Relaxation rate of a kinetically constrained three-state chain

In equilibrium the sites of an infinite chain independently hold 0, 1 or 2, with probabilities 1/6, 1/2 and 1/3. Site i is redrawn at rate 1 in the surroundings 0·1, 1·0, 1·1, 1·2, 2·0, 2·1 (the dot is site i), and is frozen otherwise. Bound the generator's gap Δ.

All bounds are rounded outwards (lower ones down, upper ones up). The percentage width comes from the printed bounds.

Minus the generator is H = Σhᵢ, where hᵢ = g(1 − average over site i), and the rate g depends on the context, which is written with a dot for that site. A site with 1 on its right is always mobile, so that string can spread to free any site, and only constants are invariant.

On 2 free sites (in parentheses) between fixed ones, the slowest blocks of H are
0(00,01,02,10,11,12,20,21,22)1 (and 1 more with this spectrum): [[5,−3,−2,0,0,0,0,0,0], [−1,8,−2,0,−3,0,0,−2,0], [−1,−3,4,0,0,0,0,0,0], [0,0,0,5,−3,−2,0,0,0], [0,−1,0,−1,6,−2,0,−2,0], [0,0,0,−1,−3,4,0,0,0], [0,0,0,0,0,0,5,−3,−2], [0,−1,0,0,−3,0,−1,7,−2], [0,0,0,0,0,0,−1,−3,4]]/6, characteristic polynomial x(x − 1)⁴(2x² − 4x + 1)², eigenvalues 0, (2 − √2)/2 (×2), 1 (×4), (2 + √2)/2 (×2)
0(01,10,11,12,20,21,22)0: [[5,0,−3,0,0,−2,0], [0,5,−3,−2,0,0,0], [−1,−1,6,−2,0,−2,0], [0,−1,−3,4,0,0,0], [0,0,0,0,5,−3,−2], [−1,0,−3,0,−1,7,−2], [0,0,0,0,−1,−3,4]]/6, characteristic polynomial x(x − 1)²(12x² − 24x + 11)(2x² − 4x + 1), eigenvalues 0, (2 − √2)/2, (6 − √3)/6, 1 (×2), (6 + √3)/6, …

Upper bounds. A test function Σₓe^(ikx)uₓ gives Δ ≤ f/S, its Dirichlet form over its variance, per site. Below, [w] is 1 where the string w occurs and 0 elsewhere. For u = [222] at k = 0, f sums probability × rate × |change|² over one direction of each move that contributes: 1(2→0)22 1/54 × 1/6 × 1; 1(2→1)22 1/54 × 1/2 × 1; 22(2→0)0 1/162 × 1/6 × 1; 22(2→0)1 1/54 × 1/6 × 1; 22(2→1)0 1/162 × 1/2 × 1; 22(2→1)1 1/54 × 1/2 × 1. S is the Fourier sum of the covariances at all distances. The best few distinct bounds from each length of string, with k the best multiple of π/2 or π/3 for each u:
u | mean | covariance at distance 0, 1, … | k | S | f | Δ ≤
[0] | 1/6 | 5/36 | 0 | 5/36 | 145/1296 | 29/36
[02] | 1/18 | 17/324, −1/324 | π | 19/324 | 1/24 | 27/38
[22] | 1/9 | 8/81, 2/81 | 0 | 4/27 | 7/81 | 7/12
[000] | 1/216 | 215/46656, 35/46656, 5/46656 | 0 | 295/46656 | 5/972 | 48/59
[222] | 1/27 | 26/729, 8/729, 2/729 | 0 | 46/729 | 7/243 | 21/46
Optimizing u on 1, 2, 3, 4, 5 sites (2, 6, 18, 54, 162 parameters, 0.2 s) gives Δ ≤ 29/36, 0.521, 0.358, 0.298, 0.260 at k = 0.

Lower bounds. Let εₘ be the least nonzero level of m consecutive terms with the worst fixed boundary. Terms more than 1 apart commute, so their products are ≥ 0, and ‖h‖ ≤ 1. Squaring the block and adding its translates, as Knabe did, then gives Δ ≥ (mεₘ − 1)/(m − 1), which no length below makes positive. More flexibly, a semidefinite program makes Σᵢⱼhᵢhⱼ/(m − |i − j|) − γΣhᵢ/m + Y⊗1 − 1⊗Y ≥ 0 on the block, where Y acts on the excited states of m − 1 terms, within each class of strings that they connect. Over all translates Y cancels and only distant products are missing, so H² ≥ γH and Δ ≥ γ.
m | largest matrix | εₘ ≥ | that boundary | unknowns in Y | γ | seconds
2 | 9 | 0.2928 | 0…1 | 18 | fails (≈ −0.32) | 0.03
3 | 27 | 0.1511 | 0…1 | 260 | 0.0250 | 0.2
4 | 81 | 0.1158 | 0…1 | 2868 | 0.0525 | 8
5 | 243 | 0.0973 | 1…2 | – | not run | 0.2

What mattered at m = 3. Each version of that inequality is limited by a worst block state (uncertified), whose products at distance 0, 1, … add up to about the best γ, in units of its energy. With Y = 0 it has 24, 53, 23% of its energy on successive terms, whereas Y forces equal shares.
version | % of its energy in the leading contexts | products by distance | γ
Y = 0 | 1·2: 83, 1·1: 8, 1·0: 7, 2·1: 1, the rest: 1 | 1.000, −1.275, 0.071 | none
no products beyond distance 1 | 1·2: 39, 0·1: 35, 1·1: 10, 2·0: 6, the rest: 10 | 1.000, −1.184 | none
full | 1·2: 48, 0·1: 25, 2·1: 12, 1·1: 8, the rest: 7 | 1.0000, −1.0204, 0.0454 | 0.0250

So 0.0525 ≤ Δ ≤ 0.260, a width of 80% of the upper bound.